The π–π dispersion coefficient between benzocyclobutadiene and 1H-azepine

Benzocyclobutadiene, C₈H₆, has the SMILES C1=Cc2ccccc12, whose order numbers its heavy atoms. It is held planar, with these (y, z) in Å and their images under y → −y: C1 (0.68, 2.12), C3 (−0.71, 0.60), C4 (−1.45, −0.55), C5 (−0.69, −1.77). Hydrogens lie on the outer bisectors, with C–H = 1.09 Å. It is described by 8 π electrons (46 more are frozen) in 8 orbitals: π₁² π₂² π₃² π₄² of Hartree–Fock (RHF) in cc-pVDZ, and the 4 virtual π combinations closest to the STO-3G space.

1H-Azepine, C₆H₇N, is the planar ring NH–CH–CH–CH–CH–CH–CH, numbered 1 to 7 in that order. The ring atoms lie on a circle in the yz plane, with z pointing from its centre to N1 and numbers increasing from +z towards +y, and outside bonds are radial. Its bonds, and their symmetric copies, are N1–C2 = 1.39, C2–C3 = 1.35, C3–C4 = 1.48, C4–C5 = 1.35, N–H = 1.01 and C–H = 1.09 Å. It is described by 8 π electrons (42 more are frozen) in 7 orbitals: π₁² π₂² π₃² π₄² of Hartree–Fock (RHF) in cc-pVDZ, and the 3 virtual π combinations closest to the STO-3G space.

Each is in the lowest totally symmetric singlet state of its Coulomb Hamiltonian, whose rounded integrals define a finite-basis problem. Let s and ω be the squared transition dipoles along an axis i and the excitation energies of benzocyclobutadiene, s′ and ω′ those of 1H-azepine along j, and X_ij = Σss′/(ω + ω′). Bound the dispersion energy −C₆/R⁶ in atomic units from moments of the two spectra. Bounds are rounded outwards. Widths are taken from the printed bounds; other table entries, intermediate steps and diagnostics use unrounded values.

As exceptions, the intervals for C₆, the geometric mean and Tang's rule come from other printed intervals. So does any percentage after “at least”, which is rounded down.

In each energy, 1/(ω + ω′) has derivatives of alternating sign. So Gauss's rule from k Lanczos steps (a₁ is the mean ω, b₁ its spread) bounds X from below, and Radau's, with one more line at the gap Δ, from above. The ground states and gaps come from untimed diagonalizations, and are then verified. Each row gives a spectrum's main excitation, its moments, and both rules as strengths at energies (π orbitals give no dipole along x):
spectrum | largest part | Δ | Σs | a₁ | b₁ | Radau, k = 1 | a₂ | Gauss, k = 2
benzocyclobutadiene, z | 48% π₄ → π₆ | 0.233 | 5.386 | 0.4075 | 0.0678 | 0.706 at 0.2330, 4.680 at 0.4338 | 0.8352 | 5.261 at 0.3970, 0.126 at 0.8456
benzocyclobutadiene, y | 30% π₃ → π₆ | 0.260 | 6.194 | 0.4688 | 0.0594 | 0.463 at 0.2600, 5.731 at 0.4857 | 0.8679 | 6.065 at 0.4602, 0.129 at 0.8765
1H-azepine, z | 47% π₄ → π₆ | 0.278 | 4.785 | 0.4484 | 0.0566 | 0.475 at 0.2780, 4.309 at 0.4672 | 0.7047 | 4.581 at 0.4365, 0.204 at 0.7167
1H-azepine, y | 45% π₂ → π₅ | 0.214 | 3.772 | 0.4626 | 0.0604 | 0.210 at 0.2140, 3.562 at 0.4772 | 0.8433 | 3.684 at 0.4532, 0.088 at 0.8527

The gaps alone give X_zz ≤ 5.386×4.785/(0.233 + 0.278) ≈ 50.5, and the means give X_zz ≥ 5.386×4.785/(0.4075 + 0.4484) ≈ 30.1. The two-line Radau spectra give X_zz ≤ 0.706×0.475/0.5110 + 0.706×4.309/0.7002 + 4.680×0.475/0.7118 + 4.680×4.309/0.9010 ≈ 30.6, and the Gauss ones X_zz ≥ 5.261×4.581/0.8335 + 5.261×0.204/1.1137 + 0.126×4.581/1.2821 + 0.126×0.204/1.5623 ≈ 30.3. Averaged over orientations, C₆ = ⅔(X_zz + X_zy + X_yz + X_yy).
k | Lanczos ms | X_zz | X_zy | X_yz | X_yy | C₆ | width/middle
1 | 1 | [30.11, 30.52] | [23.35, 23.70] | [32.31, 32.64] | [25.08, 25.37] | [73.90, 74.82] | 1.2%
2 | 2 | [30.342, 30.361] | [23.527, 23.546] | [32.503, 32.516] | [25.232, 25.246] | [74.402, 74.446] | 0.059%
3 | 3 | [30.3523, 30.3540] | [23.5370, 23.5388] | [32.5105, 32.5116] | [25.2395, 25.2407] | [74.4262, 74.4301] | 0.0052%

From k = 2, taking only benzocyclobutadiene to k = 3 closes 40% of the unrounded width, and taking only 1H-azepine there closes 51%.

At a fixed orientation, the pair of axes along the separation (listed first) counts four times and each transverse pair once. For example:
axes of benzocyclobutadiene | parallel axes of 1H-azepine | C₆ | k = 3
x, y, z | x, y, z | X_yy + X_zz | [55.5918, 55.5947]
x, y, z | x, z, y | X_yz + X_zy | [56.0475, 56.0504]
x, y, z | z, x, y | X_zy | [23.5370, 23.5388]
x, y, z | y, x, z | X_zz | [30.3523, 30.3540]
z, x, y | x, y, z | X_yz | [32.5105, 32.5116]
z, x, y | x, z, y | X_yy | [25.2395, 25.2407]
z, x, y | z, x, y | X_yy + 4X_zz | [146.648, 146.657]

With up to 14 steps, the like pairs' coefficients are C in [102.54, 102.55] (benzocyclobutadiene) and C′ in [54.038, 54.039] (1H-azepine). Their geometric mean, [74.438, 74.443], is an upper bound by Cauchy–Schwarz, and is at least 0.010% too high. With the mean polarizabilities α in [17.840, 17.841] and α′ in [12.694, 12.695], Tang's rule 2CC′/(Cα′/α + C′α/α′) gives [74.423, 74.428], which overlaps the enclosure.